Six protons and six neutrons in the 0g9/2 shell with pairing and a quadrupole force: bounds on the lowest I = 2, T = 0 level

Six protons and six neutrons occupy one j = 9/2 orbit, a finite basis of 20 states, as in the simplest model of ⁹²Pd on a ⁸⁰Zr core. In MeV,
H = −3 n₀ − 0.88 n₁ − 0.65 n₂ − 0.35 n₃ − 0.02 n₄ + 0.29 n₅ + 0.48 n₆ + 0.48 n₇ + 0.18 n₈ − 0.55 n₉,
where n_J counts the pairs of angular momentum J = 0, …, 9 (isospin 1 for even J, 0 for odd). The pair energies are those of a quadrupole–quadrupole attraction, rounded, with a further 2 MeV of attraction for J = 0. Bound E, the lowest of the 41 levels with total spin I = 2 and isospin T = 0.

Bounds are rounded outwards (lower ones down, upper ones up), and the certificate's collected terms down. Gaps and percentages come from the printed numbers.

⟨H⟩ depends only on the mean n_J ≥ 0, so minimizing it under any conditions that every state obeys bounds E from below. There are 12·11/2 = 66 pairs, so E ≥ 66·(−3) = −198. Written as a sum over pairs, T² fixes Y = n₀ + n₂ + n₄ + n₆ + n₈ at T(T + 1)/2 + 3·12·10/8 = 45. Likewise I² fixes X = 2 n₁ + 6 n₂ + 12 n₃ + 20 n₄ + 30 n₅ + 42 n₆ + 56 n₇ + 72 n₈ + 90 n₉ at I(I + 1) + 12·10·j(j + 1) = 6 + 2970 = 2976. These sum rules give −98.59, at n₀ = 359/12, n₈ = 181/12 and n₉ = 21.

The square of the rank-k multipole operator (k = 2, …, 9) can't be negative. Recoupled into pairs, it is G_k = 12 + 2 Σ R_k(J) n_J ≥ 0, with R_k(J) = −10(−1)^J{9/2 9/2 J; 9/2 9/2 k} (a 6j symbol). The isovector one (k ≥ 1) is G′_k = 36 + 2 (Σ_(J even) − 3 Σ_(J odd)) R_k(J) n_J ≥ 0. The eight holes form pairs too. In a channel of w = 2J + 1 (singlet) or 3(2J + 1) (triplet) states, reordering the operators counts h_J = n_J + w(1 − 2·12/20) ≥ 0 of them, so n₀ ≥ 3/5, n₁ ≥ 3/5, n₂ ≥ 3, n₃ ≥ 7/5, n₄ ≥ 27/5, n₅ ≥ 11/5, n₆ ≥ 39/5, n₇ ≥ 3, n₈ ≥ 51/5 and n₉ ≥ 19/5. The SO(5) quasi-spin Casimir gives n₀ = [(12 − v)(14 − v)/4 + t(t + 1)]/10 at seniority v and reduced isospin t. State counting allows (v, t) = (2, 1), (4, 2), (4, 0), (6, 1) and (8, 0), with n₀ = 16/5, 13/5, 2, 7/5 and 3/5, so n₀ ≤ 16/5.

Of these 28 inequalities the minimum violates 17. Each step imposes the violated one that raises the bound most. Only the closest runners-up are named, and bounds come from the unrounded minima.
1. Imposing n₀ ≤ 16/5 gives E ≥ −37.82, at n₀ = 16/5, n₂ ≈ 29.15, n₈ = 696/55 and n₉ = 21. In its place, G₅ (which was −53) would give −53.25, G′₉ (which was −24) would give −56.68 and G₃ (which was −50) would give −56.86.
2. G₉ = 12 − (92378 n₀ − 75582 n₁ + 50388 n₂ − 27132 n₃ + 11628 n₄ − 3876 n₅ + 969 n₆ − 171 n₇ + 19 n₈ − n₉)/46189 is −26.2 there. Imposing G₉ ≥ 0 gives E ≥ −31.24, at n₀ = 16/5, n₁ ≈ 8.478, n₂ ≈ 17.841, n₈ ≈ 23.959 and n₉ ≈ 12.522. In its place, G′₁ (which was −113) would give −31.64, n₆ ≥ 39/5 would give −32.54 and G′₃ (which was −40) would give −32.57.
3. G′₉ = 36 − (92378 n₀ + 226746 n₁ + 50388 n₂ + 81396 n₃ + 11628 n₄ + 11628 n₅ + 969 n₆ + 513 n₇ + 19 n₈ + 3 n₉)/46189 is −31.5 there. Imposing G′₉ ≥ 0 gives E ≥ −23.87, at n₀ = 16/5, n₁ ≈ 3.67, n₂ ≈ 4.98, n₄ ≈ 24.46, n₈ ≈ 12.35 and n₉ ≈ 17.33. In its place, G′₂ (which was −29) would give −25.03.
4. G′₂ = 36 + (66 n₀ − 174 n₁ + 43 n₂ − 69 n₃ + n₄ + 57 n₅ − 32 n₆ + 96 n₇ − 12 n₈ − 108 n₉)/33 is −30.9 there. Imposing G′₂ ≥ 0 gives E ≥ −18.67, at n₀ = 16/5, n₁ ≈ 3.66, n₂ ≈ 6.04, n₄ ≈ 19.86, n₇ ≈ 5.01, n₈ ≈ 15.89 and n₉ ≈ 12.34. In its place, n₇ ≥ 3 would give −20.75.
5. Imposing n₆ ≥ 39/5 gives E ≥ −15.31, at n₀ = 16/5, n₁ ≈ 3.65, n₂ ≈ 7.47, n₄ ≈ 13.02, n₆ = 39/5, n₇ ≈ 5.82, n₈ ≈ 13.51 and n₉ ≈ 11.53. In its place, G₄ (which was −1.4) would give −18.34.
6. G₃ = 12 − (6006 n₀ + 4550 n₁ + 2093 n₂ − 555 n₃ − 2429 n₄ − 2709 n₅ − 1120 n₆ + 1568 n₇ + 2940 n₈ − 1764 n₉)/3003 is −1.2 there. Imposing G₃ ≥ 0 gives E ≥ −15.12, at n₀ = 16/5, n₁ ≈ 3.54, n₂ ≈ 7.16, n₄ ≈ 13.60, n₆ = 39/5, n₇ ≈ 5.83, n₈ ≈ 13.23 and n₉ ≈ 11.64. In its place, G′₁ (which was −29) would give −15.25.
7. Imposing n₃ ≥ 7/5 gives E ≥ −14.88, at n₀ = 16/5, n₁ ≈ 2.90, n₂ ≈ 7.12, n₃ = 7/5, n₄ ≈ 12.92, n₆ = 39/5, n₇ ≈ 5.41, n₈ ≈ 13.97 and n₉ ≈ 11.29. In its place, G′₁ (which was −31) would give −15.06.
8. G′₁ = 36 − (198 n₀ − 570 n₁ + 174 n₂ − 450 n₃ + 118 n₄ − 234 n₅ + 30 n₆ + 78 n₇ − 90 n₈ + 486 n₉)/99 is −24.6 there. Imposing G′₁ ≥ 0 gives E ≥ −14.84, at n₀ = 16/5, n₁ ≈ 2.65, n₂ ≈ 8.11, n₃ = 7/5, n₄ ≈ 8.72, n₅ ≈ 5.45, n₆ = 39/5, n₇ ≈ 0.923, n₈ ≈ 17.16 and n₉ ≈ 10.58. In its place, n₅ ≥ 11/5 would give −14.87.
9. Imposing n₇ ≥ 3 gives E ≥ −14.20, at n₀ = 16/5, n₁ ≈ 1.00, n₂ ≈ 7.25, n₃ ≈ 5.41, n₄ ≈ 9.82, n₅ ≈ 1.48, n₆ = 39/5, n₇ = 3, n₈ ≈ 16.93 and n₉ ≈ 10.12. In its place, G′₃ (which was −3.6) would give −14.50.
10. Imposing n₅ ≥ 11/5 gives E ≥ −13.89, at n₀ = 16/5, n₁ ≈ 1.756, n₂ ≈ 6.858, n₃ ≈ 4.000, n₄ ≈ 10.317, n₅ = 11/5, n₆ = 39/5, n₇ = 3, n₈ ≈ 16.825 and n₉ ≈ 10.044.
Now all 28 hold, and G₉, G′₉ and n₃ ≥ 7/5 are no longer tight. For a certificate, subtract the conditions with rounded multipliers, collect terms, and give all 66 pairs the lowest coefficient:
H ≥ H − 1.885 (16/5 − n₀) − 0.01807 G′₂ − 0.3341 h₆ − 0.3005 G₃ − 0.1124 G′₁ − 1.121 h₇ − 0.4246 h₅ − 0.6705 (Y − 45) − 0.009777 (X − 2976)
≥ 51.8370 − 0.9959 n₀ − 0.9962 n₁ − 0.9958 n₂ − 0.9960 n₃ − 0.9957 n₄ − 0.9959 n₅ − 0.9958 n₆ − 0.9957 n₇ − 0.9959 n₈ − 0.9956 n₉
≥ 51.8370 − 66·0.9962 ≥ −13.92. The unrounded certificate, which isn't printed, proves the stronger −13.89.
Leaving out one group at a time, the linear program falls to −16.01 without the hole pairs, to −16.00 without the odd-rank G_k, to −15.72 without the G′_k and to −15.36 without seniority, and can spare the even-rank G_k.

Trial states in this sector bound E from above. One of greatest G₂, with n_J ≈ 2.31, 1.73, 6.78, 2.99, 10.26, 3.33, 9.41, 4.10, 16.24, 8.85, gives E ≤ −8.59. The best I = 2, T = 0 vector in 2,486 determinants (0.2 s), with n_J ≈ 2.87, 1.57, 6.27, 2.92, 9.81, 3.50, 9.91, 4.40, 16.14, 8.61, gives E ≤ −9.24. The best vector's excess of 4.68 MeV over −13.92 comes from the certificate's terms (multiplier times value in the unrounded state), led by 1.121·1.40 for h₇ (34%), 0.3341·2.11 for h₆ (15%), 1.885·0.327 for (16/5 − n₀) (13%), 0.4246·1.30 for h₅ (12%) and 0.3005·1.79 for G₃ (11%).

For O of the form a†a†a† (T1) or a†a†a (T2), the three-body terms of O†O + OO† ≥ 0 cancel, which leaves 49 matrix conditions on the n_J, of size ≤ 10. Step 10 violates 26, above all T2 at rank 5/2 and isospin 1/2. That one implies −7 n₀ − 39 n₁ + 20 n₂ − 8 n₃ + 17 n₄ + 14 n₅ + 11 n₆ + 111 n₇ − 27 n₈ − 33 n₉ ≥ 0, where step 10 has −146, and this cut alone gives −12.68. With all 49, a minimum (uncertified) has n_J ≈ 3.20, 1.64, 6.05, 3.04, 10.08, 3.34, 9.31, 4.10, 16.36, 8.89.
conditions | E ≥ | gap | time
sum rules | −98.59 | 881% | <1 ms
linear program | −13.89 | 46% | 4 ms
+ T1 | −12.47 | 32% | 30 ms
+ T2 | −10.79 | 15% | 60 ms
Gaps to the upper bound are shares of the 10.14 MeV of binding below 0.90, the mean energy of all T = 0 states. So −10.79 ≤ E ≤ −9.24 MeV, with the lower bound from the T2 row, whose own certificate isn't printed.

Nearby spins have these numbers of levels, two lower bounds and upper bound.
I | levels | linear program | + T1, T2 | E ≤
0 | 16 | −15.44 | −11.02 | −10.66
1 | 14 | −10.53 | −7.24 | −2.37
2 | 41 | −13.89 | −10.79 | −9.24
3 | 39 | −12.70 | −9.66 | −5.16
4 | 62 | −13.75 | −10.56 | −7.96
5 | 54 | −12.52 | −9.40 | −5.74
6 | 72 | −13.54 | −10.16 | −7.23
7 | 60 | −12.27 | −9.01 | −6.15
The lowest T = 0 level lies at or below −10.66. Run on all 24 possible spins, listed or not, the linear program leaves I = 0, 2, 3, 4, 5, 6, 7, 8, 9, 10 or 12 for it, the least bound among the rest being −10.53 at I = 1. Adding T1 and T2 leaves I = 0 or 2, the least bound among the rest being −10.56 at I = 4.